The one-dimensional exponential model of H₃⁺

Two electrons on a continuous line repel by w(r) = exp(−r/3), in atomic units. Fixed nuclei of charges 1, 1 and 1 at x = −2.75, 1.25 and 2.75 attract each with v(x) = −exp(−|x + 2.75|/3) − exp(−|x − 1.25|/3) − exp(−|x − 2.75|/3). E is the lowest singlet, and E′ the lowest triplet. Nuclear repulsion is not included.

Bounds, including those on v and orbital energies, are rounded outwards (lower ones down, upper ones up). Gaps come from the printed numbers.

Cutting the line at ±10 with Neumann conditions can only lower E, and v ≥ −0.158 outside. With one or two electrons out there, their repulsion dropped and the rest bounded as below, the energy is at least −1.577 − 0.158 = −1.735 or −2 × 0.158 = −0.316. So a lower bound for |x| < 10 holds on the whole line, up to −1.735.

At the nuclei, v(−2.75) = −1 − exp(−4/3) − exp(−11/6) = −1.423, v(1.25) = −exp(−4/3) − 1 − exp(−0.5) = −1.870 and v(2.75) = −exp(−11/6) − exp(−0.5) − 1 = −1.766. Inside the cuts, orbitals 1 to 5 have energies of at least −1.577, −1.217, −1.002, −0.707, −0.485. Dropping w gives E ≥ −2 × 1.577 = −3.154.

A preliminary trial state gives E ≤ −2.54. Bazley's inequality w ≥ P[P(w + c)⁻¹P]⁻¹P − c holds for any projection P and shift c > 0. If P keeps the orbital products with energy under the cutoff −2.54 + c, all others stay at or above −2.54, and a finite matrix gives the bound. For the orbitals (1,1) alone, ⟨w⟩ ≈ 0.691 would become 1/1.188 − 0.2 ≈ 0.642 at c = 0.2. The cutoff −2.34 keeps (1,1), (1,2), (1,3) and (2,2), where 1/(w + 0.2) ≈ [[1.188, 0.112, −0.144, −0.155], [0.112, 1.545, −0.437, −0.229], [−0.144, −0.437, 1.761, 0.306], [−0.155, −0.229, 0.306, 1.641]]. From unrounded entries and orbital energies, H becomes [[−2.4924, −0.0385, 0.0494, 0.0669], [−0.0385, −2.2881, 0.1603, 0.0649], [0.0494, 0.1603, −2.1510, −0.0899], [0.0669, 0.0649, −0.0899, −1.9917]], which gives −2.543. The best trial state's main configurations in the first eight orbitals have these uncertified weights.
orbitals | energy | in that matrix's lowest state | in the best trial state
(1,1) | −2 × 1.577 = −3.154 | 0.7290 | 0.7101
(1,2) | −1.577 − 1.217 = −2.794 | 0.1386 | 0.1480
(1,3) | −1.577 − 1.002 = −2.579 | 0.0934 | 0.0967
(2,2) | −2 × 1.217 = −2.434 | 0.0390 | 0.0402
(2,3) | −1.217 − 1.002 = −2.219 | left out | 0.0034
(1,4) | −1.577 − 0.707 = −2.284 | left out | 0.0009
(1,5) | −1.577 − 0.485 = −2.062 | left out | 0.0003
all others | – | under 0.0005 | 0.0004

Rayleigh–Ritz with walls at ±10 gives upper bounds, and gaps are relative to w's effect, 0.614.
c | cutoff | Neumann states | lower | upper | gap | time
0.2 | −2.34 | 4 | −2.5424 | −2.5360 | 1.0% | 20 ms
0.7 | −1.84 | 10 | −2.5409 | −2.5396 | 0.21% | 20 ms
1.5 | −1.04 | 27 | −2.54051 | −2.54008 | 0.070% | 20 ms
3 | 0.46 | 79 | −2.54039 | −2.54026 | 0.021% | 30 ms
10 | 7.46 | 316 | −2.540337 | −2.540325 | 0.0020% | 90 ms
So −2.540337 ≤ E ≤ −2.540325. Removing one electron leaves H₃²⁺ in [−1.57646, −1.57645], costing 0.963865 to 0.963887.

The same method encloses the other state.
state | bound without w (inside the cuts) | main orbitals and weight | lower | upper | minus E
lowest triplet | −2.794 | (1,2), 84% | −2.468418 | −2.468406 | [0.071907, 0.071931]

Moving the three nuclei gives:
spacings | nuclear repulsion | that plus E | E′ − E
3, 0.5 | w(0.5) + w(3) + w(3.5) = 1.5258 | [−1.44323, −1.44322] | [0.18549, 0.18553]
3.5, 1 | w(1) + w(3.5) + w(4.5) = 1.2511 | [−1.49650, −1.49649] | [0.12061, 0.12063]
4, 1.5 | w(1.5) + w(4) + w(5.5) = 1.0300075 | [−1.510330, −1.510317] | [0.071907, 0.071931]
4.5, 2 | w(2) + w(4.5) + w(6.5) = 0.8511 | [−1.50386, −1.50384] | [0.03732, 0.03734]
5.5, 3 | w(3) + w(5.5) + w(8.5) = 0.5866 | [−1.47511, −1.47510] | [0.00587, 0.00590]
So along this path the total has a local minimum between (3.5, 1) and (4.5, 2).